Temple's bound with a proved gap for a 12-site piece of the triangular lattice in the Hubbard model

The sites, with one orbital each, lie on a triangular grid:

     1
   2   3   4
 5   6   7   8   9
          10  11
            12

The 21 nearest-neighbour bonds are 1–2–3–4, 5–6–7–8–9, 10–11–12, 1–3, 2–5, 2–6, 3–6, 3–7, 4–7, 4–8, 7–10, 8–10, 8–11, 9–11 and 10–12. The Hamiltonian is H = −t Σ hᵢⱼ + U Σ nᵢ↑nᵢ↓, where hᵢⱼ = Σσ (c†ᵢσ cⱼσ + h.c.) hops along a bond. Here t = 1 and U = 3, so energies are in units of t.

With three electrons and total spin 1/2, this finite lattice model has 572 multiplets, with energies E₀ ≤ E₁ ≤ …. We bound E₀ from both sides, using only products of the Hamiltonian with vectors.

Bounds are rounded outwards: lower ones (including Temple's ρ) down, and upper ones (the mean energies) up. Differences and percentages come from the printed numbers.

Temple's inequality says that a state with mean energy m and variance σ² gives E₀ ≥ m − σ²/(ρ − m), provided that m < ρ ≤ E₁. It follows from ⟨(H − E₀)(H − ρ)⟩ ≥ 0. A Ritz value for E₁ is an upper bound, so it can't serve as ρ. But the repulsion is positive, so no level Eⱼ falls as U grows, and at U = 0 all are known. The one-electron levels are −3.8912, −2.9354, −1.3850, −0.6693, −0.6180, 0.4626, 0.4848, 1.3633, 1.4728, 1.6180, 2 and 2.0974. Listing their occupations from the lowest up, the free doublets begin:

level | occupations | energy
E₀ | 21 | −10.7178
E₁ | 12 | −9.7620
E₂ | 201 | −9.1674
E₃ | 2001 | −8.4517
E₄ | 20001 | −8.4004
E₅–E₆ | 111 | −8.2116

So ρ = −9.763 is valid at U = 3. The trial states are Lanczos vectors grown from the free ground doublet, which has Σ⟨nᵢ↑nᵢ↓⟩ = 2×0.00238 + 2×0.01486 + 2×0.03680 + 0.00891 + 2×0.00179 + 2×0.02055 + 0.03597 = 0.19764, and so m ≈ −10.7178 + 3×0.19764. The tridiagonal matrix begins with −10.12, 0.70, −3.17, −2.14, −2.08 on its diagonal and 1.19, 2.41, 2.75, 3.41 beside it. Lehmann's bound is Temple's for the vector of the same Krylov space that makes it highest. Widths are shares of the 0.144 that m gains in all.

Lanczos steps | m ≥ E₀ | σ² | ρ − m | Temple | width | Lehmann | width
0 | −10.124 | 1.43 | 0.361 | −14.1 | 2761% | −14.1 | 2761%
1 | −10.255 | 0.0685 | 0.492 | −10.40 | 101% | −10.39 | 94%
2 | −10.2656 | 0.0120 | 0.5026 | −10.290 | 17% | −10.286 | 14%
3 | −10.26735 | 0.00287 | 0.50435 | −10.2731 | 4.0% | −10.2717 | 3.0%
4 | −10.26779 | 0.000825 | 0.50479 | −10.2695 | 1.2% | −10.2690 | 0.84%
6 | −10.267909 | 0.0000264 | 0.504909 | −10.267962 | 0.037% | −10.267954 | 0.031%
8 | −10.2679137 | 0.0000013 | 0.5049137 | −10.267917 | 0.0023% | −10.267916 | 0.0016%

Taking E₀ ≈ −10.2679137, after one step the upper bound is off by 0.013 and Temple's by 0.13. The inequality allows the admixed states to sit at ρ, 0.505 above E₀, while their typical excitation energy σ²/(m − E₀) is 0.0685/0.013 ≈ 5.3. The numerical E₁ ≈ −9.353 in place of ρ would narrow Temple's last bracket by a factor of 1.81. Temple's last bound is −10.267917, and Lehmann's best gives −10.267916 ≤ E₀ ≤ −10.2679137. This doublet is nondegenerate, with the next at least 0.5049137 higher.